The monomer–dimer gas on a two-dimensional net with coordination 2, 3 and 8

The infinite net has sites A, B, C and D in each cell (r₁,r₂). The bonds are A–C, A–C(1,0), A–C(0,−1), B–C, B–C(−1,0), C–D, C–D(1,0), C–D(0,−1) and their translates, where a bare letter means cell 0. Dimers cover bonds, no two sharing a site, with activity z = 1. Bound the pressure p = lim (ln Z)/N per site.

Bounds are rounded outwards (lower ones down, upper ones up). Gaps and percentages come from the printed numbers.

By Heilmann–Lieb the matching polynomial's roots are real, with squares x ≤ 4(8 − 1) = 28. So p is the mean of g(x) = ½ ln(1 + x), whose derivatives alternate in sign. By Godsil, ⟨xᵏ⟩ counts closed walks of length 2k on the tree of self-avoiding paths.

From A or D, the paths of 1, 2, … steps number 3, 21, 36, 244, 378, and the closed walks of 2, 4, … steps 3, 3² + 3×7 = 30, 3³ + 2×3×21 + 3×7² + 36 = 336, then 4030 and 50492.
From B, the paths of 1, 2, … steps number 2, 14, 26, 178, 278, and the closed walks of 2, 4, … steps 2, 2² + 2×7 = 18, 2³ + 2×2×14 + 2×7² + 26 = 188, then 2154 and 26164.
From C, the paths of 1, 2, … steps number 8, 14, 98, 150, 1034, and the closed walks of 2, 4, … steps 8, 8² + 6×2 + 2×1 = 78, 8³ + 2×8×14 + 6×2² + 2×1² + 98 = 860, then 10214 and 127148.
With five rings of 4 bonds per cell, the mean first departs from that on the tree of all non-reversing paths at k = 4: 5117 − 8×5/4 = 5107.

For k = 0, 1, …, the moments mₖ = ⟨xᵏ⟩ begin 1, 4, 39, 430, 5107, 63574, 816834, 10734308. The means of (28 − x)xᵏ begin 24, 73, 662, 6933, 79422, 963238.

A Gauss, Radau or Lobatto rule replaces the spectrum by a few weighted nodes with the same moments up to order K, fixing none, one or both ends of x's range as nodes. The others are the roots of a polynomial that is orthogonal under the weight which vanishes at those ends. The rule integrates a Hermite interpolant of g, whose remainder has one sign, so rules with a node at 0 give lower bounds and the others upper bounds.
K = 1: Lobatto gives (6/7) g(0) + (1/7) g(28), so p ≥ 0.240.
   Gauss gives g(4), so p ≤ 0.805.
K = 2: Radau gives (23/39) g(0) + (16/39) g(39/4), so p ≥ 0.487.
   Radau gives (576/599) g(73/24) + (23/599) g(28) ≈ 0.672 + 0.065, so p ≤ 0.737.
K = 3: Lobatto gives 0.56965 g(0) + 0.42521 g(662/73) + 0.0051427 g(28) ≈ 0 + 0.4910 + 0.0087, so p ≥ 0.499.
   Gauss, from the roots of 23x² − 274x + 199, gives 0.6889 g(0.7769) + 0.3111 g(11.14) ≈ 0.1980 + 0.3883, so p ≤ 0.587.
K = 4: Radau, from the roots of 199x² − 3658x + 14273, gives 0.5186 g(0) + 0.30014 g(5.6202) + 0.18126 g(12.762) ≈ 0 + 0.2837 + 0.2376, so p ≥ 0.521.
   Radau, from the roots of 10559x² − 118066x + 67865, gives 0.6622 g(0.6078) + 0.33634 g(10.574) + 0.001469 g(28) ≈ 0.1572 + 0.4118 + 0.0025, so p ≤ 0.572.
K = 5: Lobatto, from the roots of 13573x² − 241632x + 902175, gives 0.51457 g(0) + 0.28798 g(5.329) + 0.19729 g(12.47) + 0.00016028 g(28) ≈ 0 + 0.2657 + 0.2565 + 0.0003, so p ≥ 0.522.
   Gauss, from the roots of 3701x³ − 74227x² + 339257x − 53605, gives 0.5617 g(0.1638) + 0.2888 g(6.703) + 0.1495 g(13.19) ≈ 0.043 + 0.295 + 0.198, so p ≤ 0.536.
K = 6: Radau, from the roots of 21442x³ − 577697x² + 4679740x − 10901111, gives 0.5038 g(0) + 0.1974 g(4.049) + 0.1962 g(9.107) + 0.10256 g(13.786) ≈ 0 + 0.1598 + 0.2269 + 0.1381, so p ≥ 0.5248.
   Radau, from the roots of 12998390x³ − 252860047x² + 1103909588x − 137911945, gives 0.5518 g(0.1287) + 0.2850 g(6.358) + 0.16317 g(12.967) + 4.660×10⁻⁵ g(28) ≈ 0.0334 + 0.2844 + 0.2151 + 0.0001, so p ≤ 0.5330.

Gaps are relative to the last row's midpoint, p ≈ 0.525, and some odd K are skipped.
K | p ≥ | p ≤ | gap/p
6 | 0.5248 | 0.5330 | 1.6%
7 | 0.5250 | 0.5269 | 0.36%
8 | 0.5253 | 0.5265 | 0.23%
10 | 0.52535 | 0.52551 | 0.030%
12 | 0.525364 | 0.525385 | 0.0040%
These rules and 12 exact moments took 0.7 s. The Mayer series begins 2 − 39/4 + 215/3 − 5107/8 ≈ −574.5, with growing terms. At K = 8, knowing only x ≤ 56 gives p ≤ 0.5267, and having no ceiling p ≤ 0.5269, which multiply the gap by 1.2 and 1.3.

The covered share of the sites is ρ = ⟨zx/(1 + zx)⟩. Its derivatives in x alternate too, and the rules without the top node are Padé approximants. These are the first few.
ρ ≤ 4z/(1 + 4z) = 0.8000
ρ ≥ 16z/(4 + 39z) ≥ 0.3720
ρ ≤ (92z + 199z²)/(23 + 274z + 199z²) ≤ 0.5867
ρ ≥ (796z + 6871z²)/(199 + 3658z + 14273z²) ≥ 0.4228
ρ ≤ (14804z + 152569z² + 53605z³)/(3701 + 74227z + 339257z² + 53605z³) ≤ 0.4694
K = 12 gives 0.43211 ≤ ρ ≤ 0.43223. The Bethe approximation, which ignores rings, gives p ≈ 0.52510, and that lies 0.050% of p below the lower bound.